Nine electrons in a two-dimensional parabolic dot

N = 9 electrons have H = Σ½(pᵢ² + rᵢ²) + ΣV(rᵢⱼ) on ℝ², in oscillator units, with V = 0.5/r for each of 36 pair distances r. The ratio of the oscillator length to the effective Bohr radius is thus 0.5. E is the ground-state energy.

Bounds are rounded outwards (lower ones down, upper ones up), and the constants in the tangent and Onsager bounds in the safe direction. Gaps come from the printed numbers.

Filling shells gives 2 × 1 + 4 × 2 + 3 × 3 = 19 for V = 0, of which 18 is internal. Keeping fractions x of the internal kinetic energy and y of the trap leaves 18√(xy).

Tangent: convexity in r² gives 1/r ≥ 3/(2 × 2.35) − r²/(2 × 2.35³). Over 36 pairs that uses 9 × 0.5/2.35³ ≤ 0.34675 of the trap, so E ≥ 1 + 18√0.65325 + 27/2.35, at least 27.03.

Pairs: give them 0.15 of the kinetic energy and 0.46 of the trap, as 0.3p²/9 + 0.46r²/18 + 0.5/r each. Its levels are certified to be at least 0.4007 if even and 0.4085 if odd, and the Young diagram [2⁴,1] allows the most even pairs, (36 − 12)/2 = 12. So E ≥ 1 + 18√(0.85 × 0.54) + 12 × 0.4007 + 24 × 0.4085 ≥ 27.80. Giving them everything, as Hall and Post do, yields 26.11.

Onsager: centre a countercharge 9 on the centre of mass, ρ = 0, with surface density ∝ √(3.2² − ρ²). In the plane its potential is at least 6.75π(1 − ρ²/20.48)/3.2, and its self-energy is 24.3π/3.2. Spreading each electron on a sphere of radius 3.2/√27 costs at most √27/3.2. As field energy is positive, ΣV + 0.323575 × ½Σρᵢ² ≥ 0.5 × (35.7847 − 14.6142) up to rounding, so E ≥ 1 + 18√0.676425 + 10.5852, at least 26.38.

From above, average the C(6, 3) determinants of least quanta at internal frequency Ω. By relative quanta q, with 1/r in units of √(πΩ/2):
q | pairs | ⟨1/r⟩ | product
0 | 57/8 | 1 | 7.125
1 | 189/10 | 1/2 | 9.450
2 | 21/5 | 1/2 | 2.100
3 | 27/5 | 3/8 | 2.025
4 | 3/8 | 3/8 | 0.141
The sum is 20.841, so the energy is 1 + 9(Ω + 1/Ω) + 13.060√Ω, and Ω = 0.74 gives E ≤ 31.06.

Relative to the shift 31.06 − 19, the gaps are 33% for the tangent, 27% for pairs and 39% for Onsager, so 27.80 ≤ E ≤ 31.06.

For other N:
N | free | tangent point | tangent bound | radius | Onsager | Ω | upper
4 | 6 | 1.95 | 7.58 | 3 | 7.00 | 0.8 | 8.44
8 | 16 | 2.3 | 22.41 | 3.15 | 21.67 | 0.74 | 25.66
10 | 22 | 2.4 | 31.84 | 3.25 | 31.34 | 0.73 | 36.74
18 | 52 | 2.8 | 81.15 | 3.65 | 83.92 | 0.68 | 95.66